Delsarte–Yudin bounds for 6 pure states on ℂP² with the soft-core repulsion 1/(1 + (r/0.7)³)

N = 6 pure states of a system with 3 levels act as classical particles. Unit vectors x and y have the distance r = √(1 − |⟨x,y⟩|²). The energy E sums 1/(1 + (r/0.7)³) over all 15 pairs, and E₀ is its minimum. Particles may coincide.

Bounds, including those on the energy's second difference in N, are rounded outwards (lower ones down, upper ones up). Gaps and the slack on the trial come from the printed bounds.

Write 1/(1 + (r/0.7)³) as f(t), with t = |⟨x,y⟩|². The zonal polynomials of ℂP² are P₁ = (3t − 1)/2, P₂ = (10t² − 8t + 1)/3, P₃ = (35t³ − 45t² + 15t − 1)/4, P₄ = (126t⁴ − 224t³ + 126t² − 24t + 1)/5, P₅ = (462t⁵ − 1050t⁴ + 840t³ − 280t² + 35t − 1)/6, … By the addition theorem, each structure factor S_k = 1 + (1/3) Σ_pairs P_k(t) is a sum of squares. For h = Σ c_k P_k,
E = 18 c₀ − 3 h(1) + Σ_pairs (f − h) + 3 Σ_(k≥1) c_k S_k,
so E₀ ≥ 18 c₀ − 3 h(1) if h ≤ f and c₁, c₂, … ≥ 0. Numerically f = 0.419 + 0.435 P₁ + 0.187 P₂ + 0.0246 P₃ − 0.0232 P₄ − 0.0216 P₅ − 0.0114 P₆ + … The negative P₄ term rules out h = f.

Linear programs find h, and interval arithmetic proves h ≤ f. The dual optimum (uncertified) gives a particle w partners at each contact point t, and its first negative S_k shows the least degree worth trying next.
degree | t (w) with w ≥ 0.01 | f(t) | lower bound | next S_k ≤ −0.002 (k ≤ 20) | seconds
1 | 0.2 (5) | 0.324 | 4.8604601 | – | 0.04

The best of 300 descents has, numerically, the same distances around every particle. Its pairs lie at t = 1/5 (×15), where f = 0.3240. Its S_k start 0, 0.67, 1.6, 0.65, 0.99, 1.2. Its verified energy gives 4.8604601 ≤ E₀ ≤ 4.8604602. Random positions average 6.289, so the correlation energy (the amount that the upper bound saves) is 1.429. Relative to the correlation energy, the gap is under 0.0001% at degree 1.

A short certificate is exactly
h = 0.37879 + 0.2738 P₁,
with h ≤ f proved on 10 subintervals. It has h(1) = 0.65259 against f(1) = 1, so E₀ ≥ 4.86045. Its slack on the trial is 1.02×10⁻⁵. From unrounded values, the S_k supply under 0.1% of that. The table shares out the rest, assigning the trial's pairs to the nearest local minimum of f − h.
t | P₁ | f | h | pairs | share of slack
0.2 | −0.2 | 0.32403 | 0.32403 | 15 | over 99.9%
1 | 1 | 1.00000 | 0.65259 | 0 | 0%

The same h gives E₀ ≥ 0.189395N² − 0.326295N for every N.
N | lower | upper
4 | 1.7251 | 1.7426
5 | 3.1034 | 3.1232
6 | 4.86045 | 4.8604602
7 | 6.99629 | 7.00044
8 | 9.5109 | 9.5533
With the best bounds for 6, this puts E₀(7) − 2E₀(6) + E₀(5) between 0.378 and 0.403.